Ground-state bootstrap of three coupled Kerr oscillators

Bosonic modes a, b and c have, with no cut-off on the number of quanta,
  H = a†²a² − 3a†a + b†²b² − 3b†b + c†²c² − 3c†c − 0.25(a†b†a + a†ab) − 0.25(b†c†b + b†bc) − 0.25(a†c†a + a†ac).
Bound its lowest eigenvalue E₀ on both sides.

Bounds, including derived ones, are rounded outwards (lower ones down, upper ones up). Widths, growth factors and percentages come from the printed numbers.

H conserves a†a. Means are taken in a ground state, averaged over all phase rotations that fix H and complex conjugation, so they are real. The equations of motion are
  [a, H] = 2a†a² − 0.25b†a − 0.25ab − 0.25c†a − 0.25ac − 3a
  [b, H] = 2b†b² − 0.25a†a − 0.25c†b − 0.25bc − 3b
  [c, H] = 2c†c² − 0.25a†a − 0.25b†b − 3c
Stationarity, ⟨[O, H]⟩ = 0, gives
  O = b: 2⟨b†b²⟩ − 0.25⟨a†a⟩ − 0.25⟨bc⟩ − 0.25⟨c†b⟩ − 3⟨b⟩ = 0
  O = c: 2⟨c†c²⟩ − 0.25⟨a†a⟩ − 0.25⟨b†b⟩ − 3⟨c⟩ = 0
  O = b²: 4⟨b†b³⟩ − 0.5⟨a†ab⟩ − 0.5⟨b²c⟩ − 0.5⟨c†b²⟩ − 4⟨b²⟩ = 0
  O = c²: 4⟨c†c³⟩ − 0.5⟨a†ac⟩ − 0.5⟨b†bc⟩ − 4⟨c²⟩ = 0
  O = a†ab: 2⟨a†b†ab²⟩ − 0.25⟨a†²a²⟩ − 0.25⟨a†abc⟩ − 0.25⟨a†c†ab⟩ − 3⟨a†ab⟩ − 0.25⟨a†a⟩ = 0
No operator lowers the ground energy, so ⟨O†[H, O]⟩ ≥ 0:
  O = a: −2⟨a†²a²⟩ + 0.5⟨a†ab⟩ + 0.5⟨a†ac⟩ + 3⟨a†a⟩ ≥ 0
  O = a†: 2⟨a†²a²⟩ − 0.5⟨a†ab⟩ − 0.5⟨a†ac⟩ + ⟨a†a⟩ − 0.5⟨b⟩ − 0.5⟨c⟩ − 3 ≥ 0
  O = b: −2⟨b†²b²⟩ + 0.25⟨a†ab⟩ + 0.5⟨b†bc⟩ + 3⟨b†b⟩ ≥ 0
  O = b†: 2⟨b†²b²⟩ − 0.25⟨a†ab⟩ − 0.5⟨b†bc⟩ + ⟨b†b⟩ − 0.5⟨c⟩ − 3 ≥ 0
  O = a†b: 2⟨a†²b†a²b⟩ − 2⟨a†b†²ab²⟩ + 0.25⟨a†²a²b⟩ − 0.5⟨a†b†ab²⟩ + 4⟨a†b†ab⟩ − 2⟨b†²b²⟩ + 0.5⟨a†ab⟩ − 0.5⟨b†b²⟩ ≥ 0

With squares only, the optimum has ⟨(a†a − 2)(a†a − 3)⟩ = −0.20, which no whole number of quanta allows. Imposing the sign of such products, near the mean numbers that diagonalization gives for the Kerr modes and their total, closes 51% of its distance from the best upper bound found below.

By themselves, squares O†O with O above degree 2 add nothing, since their leading terms can't cancel. They count in the rows that impose both ⟨O†O⟩ ≥ 0 and ⟨O†[H, O]⟩ ≥ 0, which do not use the products. The table has the least and greatest ⟨H⟩ that the constraints allow, for all O up to a degree, from exactly checked semidefinite duals. The width between them is relative to 4.99, the best upper bound's gain over the best coherent state, whose energy is about −10.302.

constraints | free moments | lower | upper | width | seconds
squares only | 47 | −15.448 | none | — | 0.1
squares and such products | 47 | −15.367 | none | — | 0.2
both, degree 2 | 80 | −15.448 | −4.34 | 2.2 | 0.4
both, degree 3 | 226 | −15.41 | −14.67 | 0.15 | 7

A trial state with 18 oscillator states a mode gives E₀ ≤ −15.29. With constraints left out at degree 3, each bound's distance from the opposite end of the best interval, [−15.367, −15.29], grows by the factor in brackets:

restriction | lower | upper
O above degree 2 only annihilates | −15.44 (×1.3) | −4.46 (×16)
O above degree 2 has at most one creation operator | −15.42 (×1.1) | −4.67 (×15)
no O above degree 2 mixes modes | −15.41 (×1.0) | −14.15 (×1.7)
⟨O†[H, O]⟩ ≥ 0 only to degree 2, stationarity kept | −15.41 (×1.0) | −4.70 (×15)
⟨O†O⟩ only to degree 2 | −15.441 (×1.3) | −14.03 (×1.9)

With ⟨H⟩ at most the trial state's energy, the constraints bound other means, beside uncertified values.

mean of | certified at degree 3 | an optimum with squares only
a†a | [2.33, 3.01] | 2.66
b†b | [2.452, 2.526] | 2.49
c†c | [2.299, 2.351] | 2.33
a†²a² | [3.1, 6.1] | 4.45
a†b†ab | [5.7, 7.6] | 6.64

The best coherent state, rounded to a = 1.5 − 0.1i, b = 1.4 and c = 1.4, gives E₀ ≤ −10.285. On the Fock states |3, 2, 1⟩, |3, 2, 2⟩, |3, 2, 3⟩, |3, 3, 2⟩, |3, 3, 3⟩,
  H = [−10, −1.25√2, 0, 0, 0; −1.25√2, −11, −1.25√3, −0.75√3, 0; 0, −1.25√3, −10, 0, −0.75√3; 0, −0.75√3, 0, −10, −1.5√3; 0, 0, −0.75√3, −1.5√3, −9],
and the vector (0.43, 1, 0.69, 0.64, 0.5) gives E₀ ≤ −14.08. The ratio ⟨a†²a²⟩/⟨a†a⟩² is in [0.34, 1.13], which doesn't decide between bunching and antibunching.